Ground-state bootstrap of a double well coupled to a harmonic mode

On the whole of ℝ², with ħ = 1, H = p_x² + 0.5p_y² + V and
  V = 0.5(x² − 1)² − 0.1x + 3(y − x)².
Bound the ground energy E₀ on both sides.

Bounds, including derived ones, are rounded outwards (lower ones down, upper ones up). Widths and growth factors come from the printed numbers, and keep two significant digits.

Expanded, V = 0.5x⁴ + 2x² − 6xy + 3y² − 0.1x + 0.5. The partial derivatives of V are
  V_x = 2x³ + 4x − 6y − 0.1
  V_y = −6x + 6y
Stationarity, ⟨[H, O]⟩ = 0, gives
  O = xp_x: ⟨p_x²⟩ = ⟨x⁴⟩ + 2⟨x²⟩ − 3⟨xy⟩ − 0.05⟨x⟩
  O = yp_y: ⟨p_y²⟩ = −6⟨xy⟩ + 6⟨y²⟩
  O = p_x: 2⟨x³⟩ + 4⟨x⟩ − 6⟨y⟩ − 0.1 = 0
  O = p_y: −6⟨x⟩ + 6⟨y⟩ = 0
So E₀ = ⟨ε⟩, with ε = 1.5x⁴ + 4x² − 12xy + 6y² − 0.15x + 0.5.

Every state has ⟨O†O⟩ ≥ 0, and the ground state also has ⟨O†[H, O]⟩ ≥ 0, as O cannot lower its energy. For O = ∂_x + W, with a polynomial W, these are ⟨P⟩ ≥ 0 and ⟨N⟩ ≥ 0, where
  P = 0.5xV_x + W² − W_x, N = ½V_xx − 2WV_x + W_x² + 0.5W_y², and likewise in the other variables, with their own ⟨p²⟩ from above as the first term of P.

From below:
  O = ∂_x − 0.06 + 1.5x − 1.3y + 0.05x²: P₁ = 1.0025x⁴ + 0.15x³ − 0.13x²y + 4.244x² − 6.9xy + 1.69y² − 0.33x + 0.156y − 1.4964
  O = ∂_y − 0.09 − 1.3x + 1.6y + 0.08x²: P₂ = 0.0064x⁴ − 0.208x³ + 0.256x²y + 1.6756x² − 10.16xy + 8.56y² + 0.234x − 0.288y − 1.5919
  ε − P₁ − 0.5P₂ = 0.4943x⁴ − 0.046x³ + 0.002x²y − 1.0818x² − 0.02xy + 0.03y² + 0.063x − 0.012y + 2.79235
This equals 2.17 + vᵀGv, where the positive pivots of G's Gaussian elimination show that it is a sum of squares:
  v = (y, x², x, 1), G = [0.03, 0.001, −0.01, −0.006; 0.001, 0.4943, −0.023, −0.55; −0.01, −0.023, 0.0182, 0.0315; −0.006, −0.55, 0.0315, 0.62235], pivots ≈ 0.030, 0.49, 0.014, 0.0082
Hence E₀ ≥ 2.17.

Give weight 1 to x and weight 2 to y and each momentum. Both conditions, for all O up to a total weight, and stationarity, for products of two such O, form a semidefinite program in the moments. Its least and greatest ⟨H⟩ bound E₀, and its duals are checked exactly. The width between the bounds is relative to the zero-point energy, E₀ − min V ≈ 2.77.

constraints | free moments | lower | upper | width | seconds
⟨V⟩ with position moments only | 8 | −0.1013 | none | — | 0.01
weight 2, without ⟨O†[H, O]⟩ ≥ 0 | 6 | 2.21 | none | — | 0.02
weight 2 (6 operators) | 7 | 2.21 | 2.92 | 0.26 | 0.03
weight 3 (10 operators) | 15 | 2.648 | 2.80 | 0.055 | 0.05
weight 4 (20 operators) | 24 | 2.67136 | 2.6750 | 0.0013 | 0.2
weight 5 (30 operators) | 42 | 2.6716242 | 2.671727 | 3.7×10⁻⁵ | 0.4
weight 6 (50 operators) | 55 | 2.67163000 | 2.67163003 | 1.1×10⁻⁸ | 2

Trial states give E₀ ≤ 3.23 (Hartree product) and E₀ ≤ 2.67163001 (44 oscillator states a variable). The bootstrap's upper bound passes the first at weight 2.

With constraints left out at weight 4, each bound's distance from the opposite end of the best interval, [2.67163000, 2.67163001], grows by the factor in brackets:

restriction | lower | upper
⟨O†O⟩ only without momenta | 1.64 (×3800) | 2.80 (×38)
⟨O†[H, O]⟩ ≥ 0 only to weight 3, stationarity kept | 2.649 (×84) | 2.80 (×38)
⟨O†O⟩ only to weight 3 | 2.6678 (×14) | 2.719 (×14)
no O of weight 4 acts on x | 2.652 (×73) | 2.765 (×28)
no O of weight 4 acts on y | 2.6648 (×25) | 2.708 (×11)

The same constraints bound other means. The further columns are uncertified.

mean of | certified at weight 4 | a loose optimum at weight 2, without ⟨O†[H, O]⟩ ≥ 0 | Hartree product state
x | [0.1278, 0.1347] | 0.022 | 0.57
y | [0.1278, 0.1347] | 0.022 | 0.57
x² | [0.5897, 0.5958] | 1.09 | 0.59
y² | [0.5458, 0.5524] | 1.01 | 0.53
xy | [0.3955, 0.4019] | 0.87 | 0.33
x⁴ | [0.8697, 0.8794] | 1.19 | 0.79
p_x² | [0.8560, 0.8588] | 0.75 | 0.96

The covariance of x and y is in [0.3773, 0.3856], so they are correlated. The variance of y is at least 0.527, so the dipole sum rule makes its polarizability at least 4 × 0.527² ≥ 1.110. The harmonic approximation min V + ½Σω, with min V ≈ −0.101 and ω ≈ 1.45, 4.95, gives 3.099, which is provably too high.